Two-dimensional He⁺ in a trap and in an electric field of 250: a lower bound from the local energy, built term by term

An electron moves in the xz plane at distance r from a nucleus of charge 2 fixed at the origin. A harmonic trap of frequency 40 is centred on the origin. An electric field of 250 is parallel to z. E is the ground-state energy. In atomic units
  H = −∇²/2 + V, with V = −2/r + 250z + 800r².
A large variational calculation gives E ≈ 2.7344 (computed). The task is to prove a lower bound without a basis set.

The configurations are |z| ≤ r. The lowest state is unique and has no nodes, so it is a function of r and z. With Δ = ∇²,
  |∇r|² = 1, |∇z|² = 1, ∇r·∇z = z/r, Δr = 1/r, Δz = 0.

The local energy of φ = exp(−S) is
  W = Hφ/φ = V + ΔS/2 − |∇S|²/2.
For any state ψ of this form, integration by parts gives ⟨ψ|H − W|ψ⟩ = ∫|∇ψ − ψ∇φ/φ|²/2 ≥ 0, so E ≥ inf W (Barta's inequality). Here S must be finite inside the region. It may have cusps, but no kink across a line, which would add a delta function to W. W is concave in the coefficients of S, so optimizing them is a convex problem with one constraint for each configuration, and only a few constraints are active. Adding a multiple of f to S changes W at the rate Δf/2 − ∇S·∇f. It can raise the best bound by at most its coefficient times the sum of these rates, weighted by the active constraints' Lagrange multipliers. Limits are for ε → 0⁺. Where W diverges, the constraint is that its leading coefficient is not negative, and the rates are those of that coefficient. The rates use the printed coefficients. Multipliers and optimized values are only computed. The multipliers add up to 1, apart from those where W diverges, and negligible ones are left out. “Proved” means that W ≥ the bound, with its denominators cleared, was verified rigorously for all configurations by Bernstein subdivision. Proved bounds are rounded down, and the gaps and their percentages come from the bounds and E as printed.

Start with S = αr + βz, for which
  W = (α − 4)/(2r) − α²/2 − β²/2 − αβz/r + 250z + 800r².
With β = 4 and α = 6, E ≥ −15.7 is proved, which leaves a gap of 18 to the computed E.
At the optimum, the active constraints are:
  (1) r = 0.18, z = −0.18 (along −z): W = −α²/2 + αβ − β²/2 + 25α/9 − 6793/225, multiplier 0.81
  (2) r = 0.058, z = 0.058 (along +z): multiplier 0.19
Constraint (1) lies on r = ℓ, z = −ℓ for some ℓ, where
  W = (α − 4)/(2ℓ) − (α − β)²/2 − 250ℓ + 800ℓ².

Each new term comes from a scan of simple ones, with constants sized from the variational wave function. Every candidate in turn is added, with all the coefficients roughly optimized, and one is picked by how much of the gap it closes, with a penalty for a long Δf. The other candidates shown are sampled afterwards, favouring those that gain, but leaving out any that beat it or nearly tie. Pairs of the candidates shown are tried too, though some may be skipped. A pair is kept only if it looks clearly better than those tried that include the term picked and have no tiny coefficient. The search also tries dropping a term that it added earlier, or changing any constant in it. These tries are reported only when they are adopted.

Round 1. About 40 candidates are tried for a term γf, including these:
  f = z²/(0.05 + r), Δf = 2/(0.05 + r) − 5z²/(r(0.05 + r)²) + 2z²/(0.05 + r)³.
  f = z², Δf = 2.
  f = z³/(0.05 + r)², Δf = 6z/(0.05 + r)² − 14z³/(r(0.05 + r)³) + 6z³/(0.05 + r)⁴.
  f = r², Δf = 4.
Two more from the sample are left out, because their weighted sums of rates are unreliable.
With all the coefficients optimized again:
  f | rates at (1), (2) | weighted sum | best γ | bound
  z²/(0.05 + r) | −3.4, −8.4 | −4.4 | −0.66 | −13.1
  z² | 0.28, −0.16 | 0.20 | no gain (meaning under about 1% of what is left to gain)
  z³/(0.05 + r)² | 3.9, −5.0 | 2.2 | 0.58 | −14.2
  r² | 1.3, 0.84 | 1.2 | 12 | −6.1
Keep r², so that S = αr + βz + γr².
With γ = 12, β = 4.2 and α = 4.2, E ≥ −6.2 is proved, which leaves a gap of 8.9.
At the optimum, the active constraints are:
  (1) r = 0.246, z = −0.246 (along −z): multiplier 0.61
  (2) r = 0.033, z = 0.033 (along +z): multiplier 0.39
Constraint (2) lies on r = ℓ, z = ℓ for some ℓ, where
  W = (α − 4)/(2ℓ) + 2γ + 250ℓ + 800ℓ² − (α + β + 2γℓ)²/2.

Round 2. About 40 candidates are tried for a term δf, including these:
  f = ln(0.01 + r²), Δf = 4/(0.01 + r²) − 4r²/(0.01 + r²)².
  f = ln(0.1 + r²), Δf = 40/(1 + 10r²)².
  f = 1/(0.3 + r − z), Δf = −1/(r(0.3 + r − z)²) + 4/(0.3 + r − z)³ − 4z/(r(0.3 + r − z)³).
  f = rz, Δf = 3z/r.
With all the coefficients optimized again:
  f | rates at (1), (2) | weighted sum | best δ | bound
  ln(0.01 + r²) | −37, 110 | 20 | 0.031 | −5.6
  ln(0.1 + r²) | −10.3, 13.6 | −0.98 | −1.1 | −5.2
  1/(0.3 + r − z) | 24, −170 | −52 | −0.20 | 1.0
  rz | 1.4, 0.89 | 1.2 | 3.4 | −3.0
Keep 1/(0.3 + r − z), so that S = αr + βz + γr² + δ/(0.3 + r − z).
With δ = −0.2, γ = 17.3, β = 5.55 and α = 1.94, E ≥ 0.93 is proved, which leaves a gap of 1.8.
At the optimum, the active constraints are:
  (1) r = 0.094, z = 0.006 (at 86° to +z): multiplier 0.53
  (2) r = 0.27, z = −0.27 (along −z): multiplier 0.39
  (3) r = 0.015, z = −0.015 (along −z): multiplier 0.08

Round 3. About 40 candidates are tried for a term ηf, including these:
  f = z³/(0.2 + r)³, Δf = 6z/(0.2 + r)³ − 21z³/(r(0.2 + r)⁴) + 12z³/(0.2 + r)⁵.
  f = z/(0.5 + r), Δf = 2z/(0.5 + r)³ − 3z/(r(0.5 + r)²).
  f = z²/(0.01 + r²), Δf = 2/(0.01 + r²) − 12z²/(0.01 + r²)² + 8r²z²/(0.01 + r²)³.
  f = 1/(0.1 + r − z), Δf = −1/(r(0.1 + r − z)²) + 4/(0.1 + r − z)³ − 4z/(r(0.1 + r − z)³).
  f = z².
With all the coefficients optimized again:
  f | rates at (1), (2), (3) | weighted sum | best η | bound
  z³/(0.2 + r)³ | 0.69, 8.4, −3.4 | 3.4 | 0.11 | 1.26
  z/(0.5 + r) | −7.9, 7.3, 6.6 | −0.81 | −0.42 | 1.13
  z²/(0.01 + r²) | 50, −19, 83 | 26 | 0.032 | 1.34
  1/(0.1 + r − z) | 190, 41, −83 | 110 | 0.0040 | 1.25
  z² | 0.94, −2.4, 0.98 | −0.36 | −0.52 | 1.09
Keep z²/(0.01 + r²), so that S = αr + βz + γr² + δ/(0.3 + r − z) + ηz²/(0.01 + r²).
With η = 0.03, δ = −0.22, γ = 17.7, β = 5.73 and α = 1.74, E ≥ 1.29 is proved, which leaves a gap of 1.4.
At the optimum, the active constraints are:
  (1) r = 0.228, z = −0.228 (along −z): multiplier 0.52
  (2) r = 0.128, z = 0.046 (at 69° to +z): multiplier 0.36
  (3) r = 0.018, z = −0.018 (along −z): multiplier 0.12

Round 4. About 40 candidates are tried for a term ζf, including these:
  f = 1/(0.2 + r + z), Δf = −1/(r(0.2 + r + z)²) + 4/(0.2 + r + z)³ + 4z/(r(0.2 + r + z)³).
  f = z²/(0.2 + r), Δf = 2/(0.2 + r) − 5z²/(r(0.2 + r)²) + 2z²/(0.2 + r)³.
  f = z²/(0.1 + r²), Δf = 2/(0.1 + r²) − 12z²/(0.1 + r²)² + 8r²z²/(0.1 + r²)³.
  f = z²/(0.05 + r).
With all the coefficients optimized again:
  f | rates at (1), (2), (3) | weighted sum | best ζ | bound
  1/(0.2 + r + z) | −55, 140, −690 | −61 | −0.015 | 1.97
  z²/(0.2 + r) | −3.9, 0.91, 3.6 | −1.3 | −0.43 | 1.71
  z²/(0.1 + r²) | −13, 2.5, 9.5 | −4.7 | −0.14 | 1.83
  z²/(0.05 + r) | −6.1, 1.6, 5.7 | −1.9 | −0.33 | 1.70
Keep 1/(0.2 + r + z), so that S = αr + βz + γr² + δ/(0.3 + r − z) + ηz²/(0.01 + r²) + ζ/(0.2 + r + z).
With ζ = −0.015, η = 0.05, δ = −0.23, γ = 18.63, β = 5.67 and α = 1.22, E ≥ 1.95 is proved, which leaves a gap of 0.78.
At the optimum, the active constraints are:
  (1) r = 0.284, z = −0.27 (at 162° to +z): multiplier 0.36
  (2) r = 0.089, z = 0.037 (at 65° to +z): multiplier 0.33
  (3) r = 0.083, z = −0.083 (along −z): multiplier 0.2
  (4) r = 0.026, z = −0.012 (at 117° to +z): multiplier 0.11

Round 5. About 35 candidates are tried for a term κf, including these:
  f = 1/(0.1 + r − z).
  f = 1/(1 + r − z), Δf = −1/(r(1 + r − z)²) + 4/(1 + r − z)³ − 4z/(r(1 + r − z)³).
  f = z³/(0.2 + r)³.
  f = z³/(0.05 + r)².
With all the coefficients optimized again:
  f | rates at (1), (2), (3), (4) | weighted sum | best κ | bound
  1/(0.1 + r − z) | 41, 150, 160, 150 | 110 | 0.0030 | 2.23
  1/(1 + r − z) | 5.8, −2.8, −0.36, −14 | −0.45 | −0.78 | 2.18
  z³/(0.2 + r)³ | 6.0, 2.9, −0.92, −2.9 | 2.6 | 0.094 | 2.11
  z³/(0.05 + r)² | 5.7, 3.5, 1.7, −5.5 | 2.9 | 0.081 | 2.10
Keep 1/(0.1 + r − z), so that S = αr + βz + γr² + δ/(0.3 + r − z) + ηz²/(0.01 + r²) + ζ/(0.2 + r + z) + κ/(0.1 + r − z).
With κ = 0.003, ζ = −0.017, η = 0.045, δ = −0.25, γ = 18.74, β = 5.697 and α = 1.11, E ≥ 2.21 is proved, which leaves a gap of 0.52.

In all, S = 1.11r + 5.697z + 18.74r² − 0.25/(0.3 + r − z) + 0.045z²/(0.01 + r²) − 0.017/(0.2 + r + z) + 0.003/(0.1 + r − z)
gives E ≥ 2.21. The gap is 2.8% of the first one. Optimized, all the terms give 2.23, and leaving out one that was added earlier would give:
  without r²: −9.9
  without 1/(0.3 + r − z): −1.9
  without z²/(0.01 + r²): 1.26
  without 1/(0.2 + r + z): 1.63